Adsorbed layer on the rectangular lattice, with V₁, V₂, V₄ and Y

The infinite rectangular lattice consists of the integer points (x, y), with metric R² = x² + 2y². Each site has an occupation n = 0 or 1, and H = Σ V nᵢnⱼ + Σ Y nᵢnⱼnₖnₗ, counting each pair once, with couplings labelled by symmetry class. The particles model adatoms on the hollow sites of an fcc(110) face, ignoring any lower symmetry of the substrate. Y acts on every image of the rectangle (0,0), (1,0), (0,1), (1,1) (1 per site).

class | R² | example | pairs per site
1 | 1 | (0,0) to (1,0) | 1
2 | 2 | (0,0) to (0,1) | 1
4 | 4 | (0,0) to (2,0) | 1

Bound the least energy per site E₀ at each coverage θ from 0 to 1, for (V₁, V₂, V₄, Y) = (4, 1, 1, 1), (10, 9, 9, 3), (12, −5, 3, −2), (5, −5, 3, −1), (3, −2, 1, −1), (5, 2, −1, −1), (−5, 3, 3, 2), (4, 3, −1, 1), (8, 9, 3, −2) and (20, 9, 7, −8).

With spatial averages θ = ⟨n⟩, P = ⟨nᵢnⱼ⟩ and U = ⟨nᵢnⱼnₖnₗ⟩, the energy per site is E = V₁P₁ + V₂P₂ + V₄P₄ + YU. An inequality that holds in every state of a small cluster can be averaged over all the cluster's symmetry images. That makes it a linear constraint on these moments in any configuration, periodic or not. Below, a, b, c, … are the values on a cluster's sites, in order, and brackets give the classes of their pairs. Coexisting domains of two structures attain the chord between their points (θ, E). Kanamori's method proves a chord to be E₀ by writing E minus the chord as a sum of nonnegative terms.

For (4, 1, 1, 1), E = 4P₁ + P₂ + P₄ + U. A search of periodic cells suggests these structures, with moments (θ, P₁, P₂, P₄, U):
I: the empty lattice; (0, 0, 0, 0, 0); E = 0
II: particles only where x − y ≡ 0 mod 3 (3-site cell); (1/3, 0, 0, 0, 0); E = 0
III: particles only where x + y ≡ 0 mod 2 (2-site cell); (1/2, 0, 0, 1/2, 0); E = 1/2
IV: vacancies only where x − y ≡ 0 mod 3 (3-site cell); (2/3, 1/3, 1/3, 1/3, 0); E = 2
V: vacancies only where x + 2y ≡ 0 mod 4 (4-site cell); (3/4, 1/2, 1/2, 1/2, 0); E = 3
VI: the full lattice; (1, 1, 1, 1, 1); E = 7

Chord I–II is exact, as E = 4P₁ + P₂ + P₄ + U ≥ 0.
On the straight row a (0,0), b (1,0), c (2,0) [ab, bc in class 1; ac in 4], the integer N = a+b+c has ⟨N⟩ = 3θ and ⟨N²⟩ = 3θ + 4P₁ + 2P₄, so (N−1)(N−2) ≥ 0 gives L₁ = 1 − 3θ + 2P₁ + P₄ ≥ 0.
Chord II–III is exact, as E − (3θ − 1) = L₁ + 2P₁ + P₂ + U ≥ 0.
On (0,0), (0,1) [in class 2], L₂ = ⟨(1−a)(1−b)⟩ = 1 − 2θ + P₂ ≥ 0.
On (0,0), (1,0) [in class 1], L₃ = ⟨(1−a)(1−b)⟩ = 1 − 2θ + P₁ ≥ 0.
Chord III–IV is exact, as E − (9θ − 4) = L₁ + L₂ + 2L₃ + U ≥ 0.
On (0,0), (2,0) [in class 4], L₄ = ⟨(1−a)(1−b)⟩ = 1 − 2θ + P₄ ≥ 0.
Chord IV–V is exact, as E − (12θ − 6) = L₂ + 4L₃ + L₄ + U ≥ 0.
On the rectangle a (0,0), b (1,0), c (0,1), d (1,1), add these lines, whose means follow the arrows:
  a + b + c + d → 4θ
  −2(ab + cd) → −4P₁
  −(ac + bd) → −2P₂
  2abcd → 2U
Over 2⁴ states the least sum is 0, so L₅ = 2θ − 2P₁ − P₂ + U ≥ 0.
Chord V–VI is exact, as E − (16θ − 9) = 2L₂ + 6L₃ + L₄ + L₅ ≥ 0.

So at chemical potential μ the ground state has θ = 1/3 for 0 < μ < 3, θ = 1/2 for 3 < μ < 9, θ = 2/3 for 9 < μ < 12 and θ = 3/4 for 12 < μ < 16. A linear program at fixed θ also bounds E₀, starting from the range that the one-site moment leaves each term alone (Fréchet's inequalities). The table gives its bound at the θ of II, III, IV and V as larger clusters are admitted, and the worst gap there, relative to the 17/16 by which III beats a random arrangement with the same θ, which has E = 25/16.

θ | 1/3 | 1/2 | 2/3 | 3/4 | gap
each term alone (Fréchet) | 0 | 0 | 2 | 3 | 47%
plus L on ≤ 3 sites | 0 | 1/2 | 2 | 3 | 0
plus L on ≤ 4 sites | 0 | 1/2 | 2 | 3 | 0

For (10, 9, 9, 3), E = 10P₁ + 9P₂ + 9P₄ + 3U. The candidates are:
I: θ = 0, E = 0
II: θ = 1/3, E = 0
VII: particles only where x + 2y ≡ 0, 1 mod 4 (4-site cell); (1/2, 1/4, 0, 0, 0); E = 5/2
IV: θ = 2/3, E = 28/3
V: θ = 3/4, E = 14
VI: θ = 1, E = 31

Chord I–II is exact, as E = 10P₁ + 9P₂ + 9P₄ + 3U ≥ 0.
Chord II–VII is exact, as E − (15θ − 5) = 5L₁ + 9P₂ + 4P₄ + 3U ≥ 0.
Chord VII–IV is exact, as E − (41θ − 18) = 5L₁ + 9L₂ + 4L₄ + 3U ≥ 0.
Chord IV–V is exact, as E − (56θ − 28) = 9L₂ + 10L₃ + 9L₄ + 3U ≥ 0.
Chord V–VI is exact, as E − (68θ − 37) = 12L₂ + 16L₃ + 9L₄ + 3L₅ ≥ 0.
So θ = 1/3 for 0 < μ < 15, θ = 1/2 for 15 < μ < 41, θ = 2/3 for 41 < μ < 56 and θ = 3/4 for 56 < μ < 68. At θ = 1/2 the linear program's bound, with Fréchet's inequalities always kept, drops from 5/2 to 0 without L₁. No other single L matters there.

For (12, −5, 3, −2), E = 12P₁ − 5P₂ + 3P₄ − 2U. The candidates are:
I: θ = 0, E = 0
VIII: particles only where x ≡ 0 mod 3 (3-site cell); (1/3, 0, 1/3, 0, 0); E = −5/3
IX: particles only where x ≡ 0 mod 2 (2-site cell); (1/2, 0, 1/2, 1/2, 0); E = −1
X: vacancies only where x ≡ 0 mod 3 (3-site cell); (2/3, 1/3, 2/3, 1/3, 1/3); E = 1
VI: θ = 1, E = 8

On the sites of L₂, L₆ = ⟨b(1−a)⟩ = θ − P₂ ≥ 0.
On the rectangle a (0,0), b (1,0), c (0,1), d (1,1) [ab, cd in class 1; abcd in U], ⟨cd(1−b) + ab(1−d) + abd(1−c) + bcd(1−a)⟩ = 2P₁ − 2U, so L₇ = P₁ − U ≥ 0.
Chord I–VIII is exact, as E + 5θ = 5L₆ + 2L₇ + 10P₁ + 3P₄ ≥ 0.
Chord VIII–IX is exact, as E − (4θ − 3) = 3L₁ + 5L₆ + 2L₇ + 4P₁ ≥ 0.
Chord IX–X is exact, as E − (12θ − 7) = 3L₁ + 4L₃ + 5L₆ + 2L₇ ≥ 0.
Chord X–VI is exact, as E − (21θ − 13) = 10L₃ + 3L₄ + 5L₆ + 2L₇ ≥ 0.
So θ = 1/3 for −5 < μ < 4, θ = 1/2 for 4 < μ < 12 and θ = 2/3 for 12 < μ < 21. At θ = 1/2 the linear program's bound drops from −1 to −5/2 without L₁ and −2 without L₇. No other single L matters there.

For (5, −5, 3, −1), E = 5P₁ − 5P₂ + 3P₄ − U. The candidates are:
I: θ = 0, E = 0
VIII: θ = 1/3, E = −5/3
XI: particles only where x ≡ 0, 1 mod 4 (4-site cell); (1/2, 1/4, 1/2, 0, 1/4); E = −3/2
X: θ = 2/3, E = −1
VI: θ = 1, E = 2

Chord I–VIII is exact, as E + 5θ = 5L₆ + L₇ + 4P₁ + 3P₄ ≥ 0.
Chord VIII–XI is exact, as E − (θ − 2) = 2L₁ + 5L₆ + L₇ + P₄ ≥ 0.
Chord XI–X is exact, as E − (3θ − 3) = 2L₁ + L₄ + 5L₆ + L₇ ≥ 0.
Chord X–VI is exact, as E − (9θ − 7) = 4L₃ + 3L₄ + 5L₆ + L₇ ≥ 0.
So θ = 1/3 for −5 < μ < 1, θ = 1/2 for 1 < μ < 3 and θ = 2/3 for 3 < μ < 9. At θ = 1/2 the linear program's bound drops from −3/2 to −5/2 without L₁ and −7/4 without L₇. No other single L matters there.

For (3, −2, 1, −1), E = 3P₁ − 2P₂ + P₄ − U. The candidates are:
I: θ = 0, E = 0
VIII: θ = 1/3, E = −2/3
X: θ = 2/3, E = −1/3
VI: θ = 1, E = 1

Chord I–VIII is exact, as E + 2θ = 2L₆ + L₇ + 2P₁ + P₄ ≥ 0.
Chord VIII–X is exact, as E − (θ − 1) = L₁ + 2L₆ + L₇ ≥ 0.
Chord X–VI is exact, as E − (4θ − 3) = 2L₃ + L₄ + 2L₆ + L₇ ≥ 0.
So θ = 1/3 for −2 < μ < 1 and θ = 2/3 for 1 < μ < 4. At θ = 2/3 the linear program's bound drops from −1/3 to −2/3 without L₇. No other single L matters there.

For (5, 2, −1, −1), E = 5P₁ + 2P₂ − P₄ − U. The candidates are:
I: θ = 0, E = 0
III: θ = 1/2, E = −1/2
VI: θ = 1, E = 5

On the sites of L₄, L₈ = ⟨b(1−a)⟩ = θ − P₄ ≥ 0.
Chord I–III is exact, as E + θ = L₇ + L₈ + 4P₁ + 2P₂ ≥ 0.
Chord III–VI is exact, as E − (11θ − 6) = 2L₂ + 4L₃ + L₇ + L₈ ≥ 0.
So θ = 1/2 for −1 < μ < 11. At θ = 1/2 the linear program's bound drops from −1/2 to −1 without L₇. No other single L matters there.

For (−5, 3, 3, 2), E = −5P₁ + 3P₂ + 3P₄ + 2U. The candidates are:
I: θ = 0, E = 0
VII: θ = 1/2, E = −5/4
XII: vacancies only where x + 3y ≡ 0, 1 mod 6 (6-site cell); (2/3, 1/2, 1/3, 1/3, 0); E = −1/2
VI: θ = 1, E = 3

On the sites of L₁, (a−b+c)(a−b+c−1) ≥ 0 gives L₉ = θ − 2P₁ + P₄ ≥ 0.
Chord I–VII is exact, as E + (5/2)θ = (5/2)L₉ + 3P₂ + (1/2)P₄ + 2U ≥ 0.
Chord VII–XII is exact, as E − ((9/2)θ − 7/2) = 3L₂ + (1/2)L₄ + (5/2)L₉ + 2U ≥ 0.
Chord XII–VI is exact, as E − ((21/2)θ − 15/2) = 5L₂ + (5/2)L₄ + 2L₅ + (1/2)L₉ ≥ 0.
So θ = 1/2 for −5/2 < μ < 9/2 and θ = 2/3 for 9/2 < μ < 21/2. At θ = 1/2 the linear program's bound drops from −5/4 to −5/2 without L₉. No other single L matters there.

For (4, 3, −1, 1), E = 4P₁ + 3P₂ − P₄ + U. The candidates are:
I: θ = 0, E = 0
III: θ = 1/2, E = −1/2
XIII: vacancies only where 2x + y ≡ 0 mod 4 (4-site cell); (3/4, 1/2, 1/2, 3/4, 0); E = 11/4
VI: θ = 1, E = 7

Chord I–III is exact, as E + θ = L₈ + 4P₁ + 3P₂ + U ≥ 0.
Chord III–XIII is exact, as E − (13θ − 7) = 3L₂ + 4L₃ + L₈ + U ≥ 0.
Chord XIII–VI is exact, as E − (17θ − 10) = 4L₂ + 6L₃ + L₅ + L₈ ≥ 0.
So θ = 1/2 for −1 < μ < 13 and θ = 3/4 for 13 < μ < 17.

For (8, 9, 3, −2), E = 8P₁ + 9P₂ + 3P₄ − 2U. The candidates are:
I: θ = 0, E = 0
II: θ = 1/3, E = 0
III: θ = 1/2, E = 3/2
IV: θ = 2/3, E = 20/3
VI: θ = 1, E = 18

Chord I–II is exact, as E = 2L₇ + 6P₁ + 9P₂ + 3P₄ ≥ 0.
Chord II–III is exact, as E − (9θ − 3) = 3L₁ + 2L₇ + 9P₂ ≥ 0.
On a (0,0), b (1,0), c (2,0), d (0,1), e (1,1), add:
  −e − 2(a + b + d) → −7θ
  ab + de → 2P₁
  ad + be → 2P₂
  ac → P₄
  bd − ce → 0, in a further class 3, with R² = 3
  −abde → −U
Over 2⁵ states the least sum is −3, so L₁₀ = 3 − 7θ + 2P₁ + 2P₂ + P₄ − U ≥ 0.
Chord III–IV is exact, as E − (31θ − 14) = L₁ + 5L₂ + 2L₃ + 2L₁₀ ≥ 0.
Chord IV–VI is exact, as E − (34θ − 16) = 5L₂ + 4L₃ + L₄ + 2L₁₀ ≥ 0.
So θ = 1/3 for 0 < μ < 9, θ = 1/2 for 9 < μ < 31 and θ = 2/3 for 31 < μ < 34.

For (20, 9, 7, −8), E = 20P₁ + 9P₂ + 7P₄ − 8U. The candidates are:
I: θ = 0, E = 0
II: θ = 1/3, E = 0
III: θ = 1/2, E = 7/2
VI: θ = 1, E = 28

Chord I–II is exact, as E = 8L₇ + 12P₁ + 9P₂ + 7P₄ ≥ 0.
On the rectangle a (0,0), b (1,0), c (0,1), d (1,1) [ac, bd in class 2; abcd in U], ⟨ac(1−d) + abd(1−c) + acd(1−b) + bd(1−a)⟩ = 2P₂ − 2U, so L₁₁ = P₂ − U ≥ 0.
Chord II–III is exact, as E − (21θ − 7) = 7L₁ + 6L₇ + 2L₁₁ + 7P₂ ≥ 0.
On the sites of L₁₀, add:
  −c − 2(a + b + d) → −7θ
  ab + bc + de → 3P₁
  ad → P₂
  ac → P₄
  bd − ce → 0, in class 3
  −abde → −U
Over 2⁵ states the least sum is −3, so L₁₂ = 3 − 7θ + 3P₁ + P₂ + P₄ − U ≥ 0.
Chord III–VI is exact, as E − (49θ − 21) = L₇ + 2L₁₀ + 5L₁₂ ≥ 0.
So θ = 1/3 for 0 < μ < 21 and θ = 1/2 for 21 < μ < 49.

The searches whose results were kept took 0.3 s.